The mixture A₂₀B₄ in a one-dimensional trap, with contact forces

20 bosons A of mass 6 and four bosons B of mass 1 move in ℝ, each with p²/2m + ½mx² (ħ = ω = 1). A pair at distance r has V = 0 for AA, V = 0.2δ(r) for AB and V = 0.1δ(r) for BB. E is the ground-state energy.

Bounds, including those on the pairs' levels, are rounded outwards (lower ones down, upper ones up). The gap and percentages come from the printed numbers.

The total mass is 120 + 4 = 124. Post's identity makes H − 1/2 a sum of pair terms ½wp² + ½kr² + V, with k = mm′/124 and w = (m + m′)²/(124mm′). For gδ(r) the lowest level is η√(wk), where 2Γ(¾ − η/2)/Γ(¼ − η/2) = −γ and γ = g/(w³k)^¼.
pair | number | k | w | √(wk) | γ | η | level ≥
AA | 190 | 9/31 | 1/31 | 0.09677 | 0 | 0.5000 | 0.0483
AB | 80 | 3/62 | 49/744 | 0.05645 | 3.280 | 1.2098 | 0.0682
BB | 6 | 1/124 | 1/31 | 0.01613 | 4.384 | 1.2716 | 0.0205
So E ≥ 0.5 + 190 × 0.0483 + 80 × 0.0682 + 6 × 0.0205 = 15.2560.

The internal kinetic energy of A₂₀ and B₄ can be reshared, since any normalized mix of pᵢ − P/N, pⱼ − P′/N′ and two species' relative momentum is conjugate to r, with P and P′ their total momenta. A share s from N bosons of total mass M gives like pairs w = 4s/M, and n unlike pairs √w = Σ√(s(N − 1)²/Mn) + √((M + M′)²/124MM′n). A gives 0.918 (was 30/31) to AA and 0.082 (was 1/31) to AB; B gives 0.96 (was 30/31) to AB and 0.04 (was 1/31) to BB (20 ms to optimize).
pair | w, rounded down | √(wk) | γ | η | level ≥
AA | 0.918 × 1/30 ≥ 0.030600 | 0.09425 | 0 | 0.5000 | 0.0471
AB | [√(0.082 × 361/9600) + √(0.96 × 9/320) + √(31/9600)]² ≥ 0.076547 | 0.06086 | 2.9302 | 1.1832 | 0.0720
BB | 0.04 × 1 ≥ 0.040000 | 0.01796 | 3.731 | 1.2385 | 0.0222
Now E ≥ 0.5 + 190 × 0.0471 + 80 × 0.0720 + 6 × 0.0222 = 15.3422.

From above take exp(−½Σar²), with a = 0.29 for AA, 0.017 for AB and 0.0013 for BB. A pair has ⟨r²⟩ = (1/2)R and ⟨δ⟩ = 1/√(πR), where R is its resistance in a network of conductances a. Modes within A have stiffness 20 × 0.29 + 4 × 0.017 = 5.868 and within B have stiffness 20 × 0.017 + 4 × 0.0013 = 0.3452. Energies are rounded up.
pair | R | (1/4)a(1/m + 1/m′) | (1/4)kR | ⟨V⟩ | all such pairs
AA | 2/5.868 ≈ 0.3408 | 0.02417 | 0.02474 | 0 | 9.29290
AB | (19/20)/5.868 + (3/4)/0.3452 + 1/1.360 ≈ 3.070 | 0.00496 | 0.03714 | 0.06441 | 8.52080
BB | 2/0.3452 ≈ 5.794 | 0.00065 | 0.01169 | 0.02344 | 0.21468
With the centre of mass, E ≤ 18.5284.

So 15.3422 ≤ E ≤ 18.5284. The gap 3.1862 is 60% of the trial state's Σ|⟨V⟩| = 5.29, and resharing closed 3% of Post's. Gaussians of the unrounded widths overshoot the reshared levels by totals of 0.0162 for AA, 2.8627 for AB and 0.0879 for BB, leaving 0.2194 for the trial state's extra kinetic energy and rounding.

Changing only AB gives:
V for AB | A's share to AB | Post | reshared | upper
−0.2δ(r) | 0.633 | −14.392 | −4.539 | 0.181
0.1δ(r) | 0.046 | 14.440 | 14.459 | 15.730
0.4δ(r) | 0.13 | 15.848 | 16.047 | 23.163